How many s, p, d, f and g electrons does Cm³⁵⁺ have?

The curium ion Cm³⁵⁺ has 61 electrons and a fixed nucleus, with H = Σᵢ(−½∇ᵢ² − 96/rᵢ) + W (continuum, nonrelativistic, atomic units), where W sums 1/rᵢⱼ over 1830 pairs. Let n count the electrons with orbital angular momentum l. Bound ⟨n⟩ in an exact ground state, of energy E.

Bounds are rounded outwards (lower ones down, upper ones up). The gap and percentages come from the printed numbers.

The Hartree–Fock determinant [Kr] 4d¹⁰ 4f¹⁴ 5s ²S gives E ≤ −27819. So for any number t, a lower bound L on H + tn gives, in the ground state, t⟨n⟩ ≥ L − E ≥ L + 27819. Smearing the 61 electrons to Gaussians of width s lowers their repulsion, and their difference from a screening charge (charges q shaped like exp(−r²/a²)) has a positive Coulomb energy. Dropping that square gives Onsager's inequality W ≥ Σᵢu(rᵢ) − D, with u(r) = maxₛ[Σq erf(r/√(a² + s²))/r − 1/(√(2π)s)] and D = ΣΣqq′/√(π(a² + a′²)). That leaves independent electrons, whose lowest levels we add up. At t = 0, (q, a) = (1.7, 0.015), (6.1, 0.044), (15.8, 0.11), (37.1, 0.28) gives D ≤ 8076.84 (the unrounded sum of self-energies near 76.9, 337, 905, 1961 and cross terms near 252, 273, 254, 918, 901, 2199). At a few radii, with one term for each Gaussian and the smeared electron's self-energy last, adding the terms as rounded:

r | best s | u(r) | screened charge 96 − ru
0.01 | 0.011 | 94 + 149 + 161 + 149 − 36 = 517 | 90.8
0.02 | 0.014 | 71 + 140 + 159 + 149 − 28 = 491 | 86.2
0.05 | 0.022 | 33.7 + 103.6 + 149.0 + 147.5 − 18.1 = 415.7 | 75.2
0.1 | 0.036 | 17.0 + 60.2 + 123.0 + 142.3 − 11.1 = 331.4 | 62.9
0.2 | 0.060 | 8.5 + 30.5 + 77.1 + 125.5 − 6.6 = 235.0 | 49.0
0.5 | 0.15 | 3.40 + 12.20 + 31.60 + 72.27 − 2.66 = 116.81 | 37.6
1 | 0.40 | 1.70 + 6.10 + 15.79 + 36.96 − 1.00 = 59.55 | 36.5

Lower bounds on the filled levels of −½∇² − 96/r + u are 1s² −4106.52, 2s² −758.18, 2p⁶ −738.02, 3s² −225.69, 3p⁶ −215.35, 3d¹⁰ −195.54, 4s² −87.56, 4p⁶ −82.59, 4d¹⁰ −73.18, 4f¹⁴ −60.08, 5s −45.47, so E ≥ −20145.45 − 8076.84 ≥ −28223. That gap, 404 or 1.5% of the upper bound's size, gets divided by t, so t can't be small, while a large t distorts the atom.

The term tn shifts every level of one l by t, so t > 0 bounds the count from below and t < 0 from above. Each time the screening is refitted and the levels are refilled. An l that the determinant leaves empty is only lowered. The table has the best t tried from a round series, and, if that gives information, a smaller and a larger one.

l | t | L | count
s | 100 | −27531 | ≥ 2.8
s | 200 | −26959 | ≥ 4.3
s | 500 | −25759 | ≥ 4.1
s | −30 | −28508 | ≤ 23.0
s | −70 | −29077 | ≤ 18.0
s | −150 | −31402 | ≤ 23.9
p | 70 | −27119 | ≥ 10.0
p | 150 | −26159 | ≥ 11.0
p | 300 | −25027 | ≥ 9.3
p | −20 | −28609 | ≤ 39.5
p | −50 | −29383 | ≤ 31.3
p | −100 | −31182 | ≤ 33.7
d | 70 | −27171 | ≥ 9.2
d | 150 | −26371 | ≥ 9.6
d | 300 | −26013 | ≥ 6.0
d | −20 | −28636 | ≤ 40.9
d | −50 | −29520 | ≤ 34.1
d | −100 | −31443 | ≤ 36.3
f | 3000 | −27894 | ≥ −0.1 (no information)
f | −20 | −28511 | ≤ 34.6
f | −50 | −29039 | ≤ 24.4
f | −100 | −30560 | ≤ 27.5
g | −20 | −28226 | ≤ 20.4
g | −50 | −28442 | ≤ 12.5
g | −100 | −29674 | ≤ 18.6

With the p levels raised by 150, (q, a) = (2.5, 0.018), (10.1, 0.06), (25.5, 0.17), (22.4, 0.38) gives D ≤ 7735.12 and, per electron, the lower bounds 1s² −4115.01, 2s² −765.54, 2p⁶ −595.51, 3s² −232.11, 3d¹⁰ −202.26, 4s² −92.12, 4d¹⁰ −77.85, 3p⁶ −71.87, 4f¹⁴ −65.01, 5s² −47.32, 5d⁵ −40.79, so H + tn ≥ −18423.67 − 7735.12 ≥ −26159. Compared with t = 0, the filling has 1 more in 5s and 5 more in 5d, with 6 fewer in 4p. Hence the p count is ≥ (−26159 + 27819)/150 ≥ 11.0.

With the d levels lowered by 50, (q, a) = (3.2, 0.02), (14.6, 0.074), (23.6, 0.21), (19.2, 0.56) gives D ≤ 7050.54 and, per electron, the lower bounds 1s² −4127.19, 2s² −779.88, 2p⁶ −759.49, 3d¹⁰ −267.55, 3s² −247.27, 3p⁶ −237.07, 4d¹⁰ −138.10, 4s² −101.90, 4p⁶ −97.06, 5d¹⁰ −95.10, 6d⁵ −77.50, so H + tn ≥ −22469.20 − 7050.54 ≥ −29520. Compared with t = 0, the filling has 10 more in 5d and 5 more in 6d, with 14 fewer in 4f and 1 fewer in 5s. Hence the d count is ≤ (−29520 + 27819)/(−50) ≤ 34.1.

With the g levels lowered by 50, (q, a) = (2.2, 0.017), (8.4, 0.053), (17.2, 0.13), (32.4, 0.37) gives D ≤ 7188.22 and, per electron, the lower bounds 1s² −4126.33, 2s² −778.92, 2p⁶ −758.52, 3s² −244.69, 3p⁶ −234.65, 3d¹⁰ −215.62, 4s² −98.54, 4p⁶ −93.74, 4d¹⁰ −84.84, 5g¹⁵ −82.02, so H + tn ≥ −21253.32 − 7188.22 ≥ −28442. Compared with t = 0, the filling has 15 more in 5g, with 14 fewer in 4f and 1 fewer in 5s. Hence the g count is ≤ (−28442 + 27819)/(−50) ≤ 12.5.

Taking the best rows, and that each count lies between 0 and 61:

l | determinant | certified
s | 2 + 2 + 2 + 2 + 1 | 4.3 to 18.0
p | 6 + 6 + 6 | 11.0 to 31.3
d | 10 + 10 | 9.6 to 34.1
f | 14 | 0.0 to 24.4
g | 0 | 0.0 to 12.5

The lower bounds account for 24.9 of the 61 electrons, or 41%. The table shows a positive mean count for s, p and d, and leaves that open for f and g.